Choosing moments to bound the energy of an acyclic C₁₀H₁₂ hydrocarbon in the Hubbard model

The molecule is C₁₀H₁₂, with the SMILES C=CC=CC=C(C=C)C=C. Its 10 carbons, numbered in that order, have one π orbital each, and the nine bonds are 1–2–…–8, 9–10 and 6–9. The Hamiltonian is H = −t Σ hᵢⱼ + U Σ nᵢ↑nᵢ↓, where hᵢⱼ = Σσ (c†ᵢσ cⱼσ + h.c.) hops along a bond. Here t = 1 and U = 3, so energies are in units of t.

E₀ is the lowest energy of this finite lattice model with 10 π electrons. Which of 10 families of constraints raise a lower bound on it most?

Bounds are rounded outwards (lower ones down, upper ones up). Unless stated otherwise, gaps and percentages come from the printed numbers.

The Hückel levels are ±2.0491, ±1.6473, ±1 (twice) and ±0.2963, so 10 free electrons close a shell below a gap of 0.5926, at a total of −11.99. With the interaction, the best determinant found, which breaks spin symmetry with |n↑ − n↓| up to 0.78, gives E₀ ≤ −5.363, and a Lanczos vector of spin 0 over 63,504 determinants gives E₀ ≤ −6.443. Their difference, 1.080, serves as the correlation energy.

A ground state makes the matrix ⟨A†B⟩ positive semidefinite for A, B in any list of operators, and has ⟨A†(Σnᵢ − 10)⟩ = 0, so the least ⟨H⟩ under these conditions is a lower bound. The first list has 1, cᵢσ, nᵢ, nᵢ↑nᵢ↓, cᵢ↑cᵢ↓, the spins Sᵢ and their adjoints. Averaging over spin rotations, particle–hole conjugation and the symmetry (7↔9, 8↔10) leaves 149 unknown moments, and the bound is −11.986, which up to rounding is no better than dropping the interaction. No state has the optimal moments found. They make atom 2 empty, single and double with probabilities p₀ = 0.000, p₁ = 1.000 and p₂ = 0.000, for which Cauchy–Schwarz limits √(⟨h₁₂⟩² + ⟨h₂₃⟩²) to √(8p₁)(√p₀ + √p₂) = 0.00, yet they have √(1.711² + 1.006²) = 1.98.

At atom 6 the equations of motion are
  [c₆↑, H] = −c₅↑ − c₇↑ − c₉↑ + 3n₆↓c₆↑,
  [n₆↓c₆↑, H] = 3n₆↓c₆↑ − (n₆↓c₅↑ − S⁻₆c₅↓ + c†₅↓c₆↑c₆↓) − (n₆↓c₇↑ − S⁻₆c₇↓ + c†₇↓c₆↑c₆↓) − (n₆↓c₉↑ − S⁻₆c₉↓ + c†₉↓c₆↑c₆↓).
They suggest some of these 10 candidates, each taken together with adjoints, spin-rotated images and i ↔ j:
- Hubbard operators: nᵢ↓cᵢ↑ on the 10 atoms
- bond hops: c†ᵢσ cⱼσ′ on the 9 bonds
- bond pairs: cᵢσ cⱼσ′ on the 9 bonds
- spin-dressed electrons: Sᶻᵢcⱼ↑ + S⁻ᵢcⱼ↓ on the 9 bonds
- pair-dressed holes: c†ⱼ↓cᵢ↑cᵢ↓ on the 9 bonds
- spin-dressed Hubbard operators: Sᶻᵢ(nⱼ↓ − ½)cⱼ↑ + S⁻ᵢ(nⱼ↑ − ½)cⱼ↓ on the 9 bonds
- distant spin dressings: Sᶻᵢcₖ↑ + S⁻ᵢcₖ↓ on the 9 pairs i, k two bonds apart
- distant pairs: cᵢσ cₖσ′ on the 9 pairs i, k two bonds apart
- three-site density matrices: ρ ⪰ 0 on the 9 connected triples
- stationarity conditions: ⟨[H, A†B]⟩ = 0, true of any eigenstate, for A and B of the form cᵢ↑ or nᵢ↓cᵢ↑

Each round tries every candidate left. The table gives the share of the remaining gap that it closes, and the best is kept. A row ends when its family is kept. We stop after six rounds. Figures for sets whose bounds aren't printed use unrounded values.

candidate | round 1 | round 2 | round 3 | round 4 | round 5 | round 6
Hubbard operators | 88% | 4% | 20% | 25%
bond hops | 89%
bond pairs | 55% | 3% | 6% | 5% | 3% | 4%
spin-dressed electrons | 0% | 20% | 42%
pair-dressed holes | 58% | 0.1% | 0% | 5% | 14% | 16%
spin-dressed Hubbard operators | 0% | 0% | <0.1% | 12% | 25% | 34%
distant spin dressings | 0% | 0.2% | 2% | 11% | 26%
distant pairs | 0% | 0% | 0% | 0% | 0% | 0%
three-site density matrices | 85% | 35%
stationarity conditions | 0% | 0% | 17% | 10% | 12% | 7%

round | added | moments | largest block | seconds for the kept set | E₀ ≥ | gap/correlation energy
1 | bond hops | 284 | 16 | 0.2 | −7.043 | 56%
2 | three-site density matrices | 496 | 16 | 0.7 | −6.831 | 36%
3 | spin-dressed electrons | 562 | 22 | 0.8 | −6.668 | 21%
4 | Hubbard operators | 618 | 30 | 0.9 | −6.612 | 16%
5 | distant spin dressings | 811 | 43 | 1.4 | −6.568 | 12%
6 | spin-dressed Hubbard operators | 1027 | 57 | 1.8 | −6.525 | 7.6%

The spin-dressed electrons work together with the bond hops: they raise the bound by under 0.001 in round 1, but by 0.120 in round 2. Once the bond hops are in, the gain from Hubbard operators falls from 4.888 to 0.022. Leaving one family out of the final set multiplies its gap by 1.03 (bond hops), 1.21 (three-site density matrices), 1.91 (spin-dressed electrons), 1.81 (Hubbard operators), 1.55 (distant spin dressings) and 1.52 (spin-dressed Hubbard operators).

Here are some uncertified moments of the optima found, beside the symmetry-averaged trial state's. Some spin correlations are left out.

moment | round 1 | round 2 | round 6 | trial state
⟨n₁↑n₁↓⟩ | 0.095 | 0.098 | 0.096 | 0.099
⟨n₂↑n₂↓⟩ | 0.116 | 0.136 | 0.131 | 0.131
⟨n₃↑n₃↓⟩ | 0.112 | 0.122 | 0.128 | 0.130
⟨n₄↑n₄↓⟩ | 0.116 | 0.124 | 0.132 | 0.134
⟨n₅↑n₅↓⟩ | 0.114 | 0.116 | 0.130 | 0.133
⟨h₁₂⟩ | 1.333 | 1.296 | 1.382 | 1.432
⟨h₂₃⟩ | 1.007 | 1.042 | 0.905 | 0.840
⟨h₃₄⟩ | 1.180 | 1.237 | 1.251 | 1.289
⟨h₄₅⟩ | 1.106 | 1.053 | 0.984 | 0.925
⟨h₅₆⟩ | 1.110 | 1.200 | 1.174 | 1.209
⟨S₁·S₂⟩ | – | −0.405 | −0.453 | −0.480
⟨S₂·S₃⟩ | – | −0.266 | −0.203 | −0.168
⟨S₃·S₄⟩ | – | −0.381 | −0.371 | −0.380
⟨S₄·S₅⟩ | – | −0.287 | −0.238 | −0.199

The mean occupations per one-electron orbital, each rounded on its own, are:

level | round 1 | round 2 | round 6 | trial state
−2.0491 | 1.926 | 1.931 | 1.906 | 1.901
−1.6473 | 1.895 | 1.899 | 1.881 | 1.874
−1.0000 | 1.823 | 1.828 | 1.808 | 1.803
−0.2963 | 1.527 | 1.588 | 1.563 | 1.625
0.2963 | 0.473 | 0.412 | 0.437 | 0.375
1.0000 | 0.177 | 0.172 | 0.192 | 0.197
1.6473 | 0.105 | 0.101 | 0.119 | 0.126
2.0491 | 0.074 | 0.069 | 0.094 | 0.099

With the multipliers checked in interval arithmetic, the families kept give −6.525 ≤ E₀ ≤ −6.443. For other values of U, here is the bracket with the first list and Hubbard operators, and the share of it that one more family closes.

U | 1 | 2 | 4 | 8 | 16
E₀ ≤ | −9.707 | −7.868 | −5.366 | −3.068 | −1.599
E₀ ≥ | −9.860 | −8.296 | −6.158 | −3.897 | −2.155
bond hops | 0% | 7% | 12% | 8% | 4%
bond pairs | 0% | 0% | 0% | 0% | 0%
spin-dressed electrons | 56% | 56% | 56% | 57% | 60%
pair-dressed holes | 15% | 12% | 9% | 6% | 2%
spin-dressed Hubbard operators | 26% | 27% | 34% | 57% | 63%
distant spin dressings | 42% | 37% | 30% | 21% | 10%
distant pairs | 0% | 0% | 0% | 0% | 0%
three-site density matrices | 19% | 31% | 43% | 56% | 67%
stationarity conditions | 0% | 0% | 0% | 0% | 0%